Ground-state bootstrap of a loop of four Josephson junctions

Superconducting islands 1, 2 and 3 and the ground, 0, are joined by the junctions 1–0 (area 2, two pairs at a time), 1–3, 2–0 and 2–3 (two pairs at a time, flux phase π). A junction of the default area, 1, has capacitance C and Josephson energy 15, in units of e²/2C. H = 4nᵀc⁻¹n + V, where c is the capacitance matrix in units of C, nⱼ = −i ∂/∂φⱼ counts Cooper pairs, with no cut-off, and
  V = −15 cos φ₂ − 30 cos 2φ₁ − 15 cos(φ₁ − φ₃) + 15 cos(2φ₂ − 2φ₃).
Bound the ground energy E₀ on both sides.

Bounds are rounded outwards (lower ones down, upper ones up). Gaps and growth factors come from the printed numbers.

Here c = [3, 0, −1; 0, 2, −1; −1, −1, 2], so the charging energy is (12n₁² + 8n₁n₂ + 16n₁n₃ + 20n₂² + 24n₂n₃ + 24n₃²)/7. The ground state is invariant under (φ₁, φ₃) → (φ₁ + π, φ₃ + π) and (φ₁, φ₂, φ₃) → (−φ₁, −φ₂, −φ₃). For an angle θ, write i[H, θ] = 2κm with [θ, m] = i, and V′ = i[m, V]. The stationarity of m sin tθ is the recursion 2κt⟨m cos tθ m⟩ = ⟨V′ sin tθ⟩ − ½κt³⟨cos tθ⟩. For instance, at t = 1:
  θ = 2φ₁: κ = 48/7, m = (3n₁ + n₂ + 2n₃)/6, V′ = 2.5 sin φ₂ + 30 sin 2φ₁ + 2.5 sin(φ₁ − φ₃) + 5 sin(2φ₂ − 2φ₃)
    ⟨m cos θ m⟩ = (420 − 96⟨cos 2φ₁⟩ + 35⟨cos(φ₁ + φ₃)⟩ − 35⟨cos(2φ₁ + φ₂)⟩ + 35⟨cos(2φ₁ − φ₂)⟩ − 420⟨cos 4φ₁⟩ − 35⟨cos(3φ₁ − φ₃)⟩ − 70⟨cos(2φ₁ + 2φ₂ − 2φ₃)⟩ + 70⟨cos(2φ₁ − 2φ₂ + 2φ₃)⟩)/384
  θ = φ₁ − φ₃: κ = 20/7, m = 0.2n₁ − 0.4n₂ − 0.8n₃, V′ = −6 sin φ₂ + 12 sin 2φ₁ + 15 sin(φ₁ − φ₃) − 12 sin(2φ₂ − 2φ₃)
    ⟨m cos θ m⟩ = (105 + 84⟨cos(φ₁ + φ₃)⟩ − 20⟨cos(φ₁ − φ₃)⟩ + 42⟨cos(φ₁ + φ₂ − φ₃)⟩ − 42⟨cos(φ₁ − φ₂ − φ₃)⟩ − 84⟨cos(3φ₁ − φ₃)⟩ − 105⟨cos(2φ₁ − 2φ₃)⟩ − 84⟨cos(φ₁ − 2φ₂ + φ₃)⟩ + 84⟨cos(φ₁ + 2φ₂ − 3φ₃)⟩)/80

For a real periodic F, H is the local energy ε = (H exp F)/exp F plus a positive form in the operators ∂ⱼ − ∂ⱼF. Take
  F = 1.1 cos φ₂ + 1.2 cos 2φ₁ + 1.1 cos(φ₁ − φ₃) − 0.6 cos(2φ₂ − 2φ₃)
  ∂₁F = −2.4 sin 2φ₁ − 1.1 sin(φ₁ − φ₃)
  ∂₂F = −1.1 sin φ₂ + 1.2 sin(2φ₂ − 2φ₃)
  ∂₃F = 1.1 sin(φ₁ − φ₃) − 1.2 sin(2φ₂ − 2φ₃)
  ε = (−3658 − 4150 cos φ₂ − 7620 cos 2φ₁ − 528 cos(φ₁ + φ₃) − 4150 cos(φ₁ − φ₃) + 605 cos 2φ₂ + 528 cos(2φ₁ + φ₂) − 528 cos(2φ₁ − φ₂) − 484 cos(φ₁ + φ₂ − φ₃) + 484 cos(φ₁ − φ₂ − φ₃) + 528 cos(φ₂ − 2φ₃) + 1728 cos 4φ₁ + 528 cos(3φ₁ − φ₃) + 605 cos(2φ₁ − 2φ₃) + 528 cos(φ₁ − 2φ₂ + φ₃) + 2850 cos(2φ₂ − 2φ₃) − 528 cos(3φ₂ − 2φ₃) + 576 cos(2φ₁ + 2φ₂ − 2φ₃) − 576 cos(2φ₁ − 2φ₂ + 2φ₃) − 528 cos(φ₁ + 2φ₂ − 3φ₃) + 720 cos(4φ₂ − 4φ₃))/350
A sum of squares proves ε ≥ −49.4, so E₀ ≥ −49.4.

At level L, an operator O combines products of up to L of V's exponentials, and of up to L − 1 with one nⱼ. Every state has ⟨O†O⟩ ≥ 0, and the ground state is stationary and has ⟨O†[H, O]⟩ ≥ 0 too. The least and greatest ⟨H⟩ that they allow bound E₀, by exactly checked semidefinite duals. The gap is from the lower bound to the best trial energy, relative to the zero-point energy, E₀ − min V ≈ 22.8.

L | operators | lower, from ⟨O†O⟩ alone | lower | upper | gap | seconds
1 | 12 | −53.1 | −52.7 | none | 0.35 | 0.1
2 | 68 | −44.81 | −44.672 | −38.3 | 0.0025 | 13

Trial states give E₀ ≤ −39.8 (a product state) and E₀ ≤ −44.616 (all |nⱼ| ≤ 13). With constraints left out at level 2:

restriction | lower | distance from the best trial energy grows by
no product of two exponentials | −47.1 | ×44
no new operator uses 2φ₁ | −45.34 | ×13
no new operator uses 2φ₂ − 2φ₃ | −45.28 | ×12

The constraints bound other means too. The last two columns are uncertified.

mean of | certified at level 2, with ⟨H⟩ ≤ the trial energy | an optimum of ⟨O†O⟩ ≥ 0 at level 1 | product state
cos 2φ₁ | [0.8183, 0.8248] | 0.84 | 0.83
cos(φ₁ − φ₃) | [0.692, 0.709] | 0.88 | 0.70
cos φ₂ | [0.692, 0.709] | 0.88 | 0.76
cos(2φ₂ − 2φ₃) | [−0.647, −0.581] | −0.72 | −0.31

The harmonic approximation min V + ½Σω, with min V ≈ −67.456 and ω ≈ 9.71, 17.45, 21.65, gives −43.051, which is provably too high.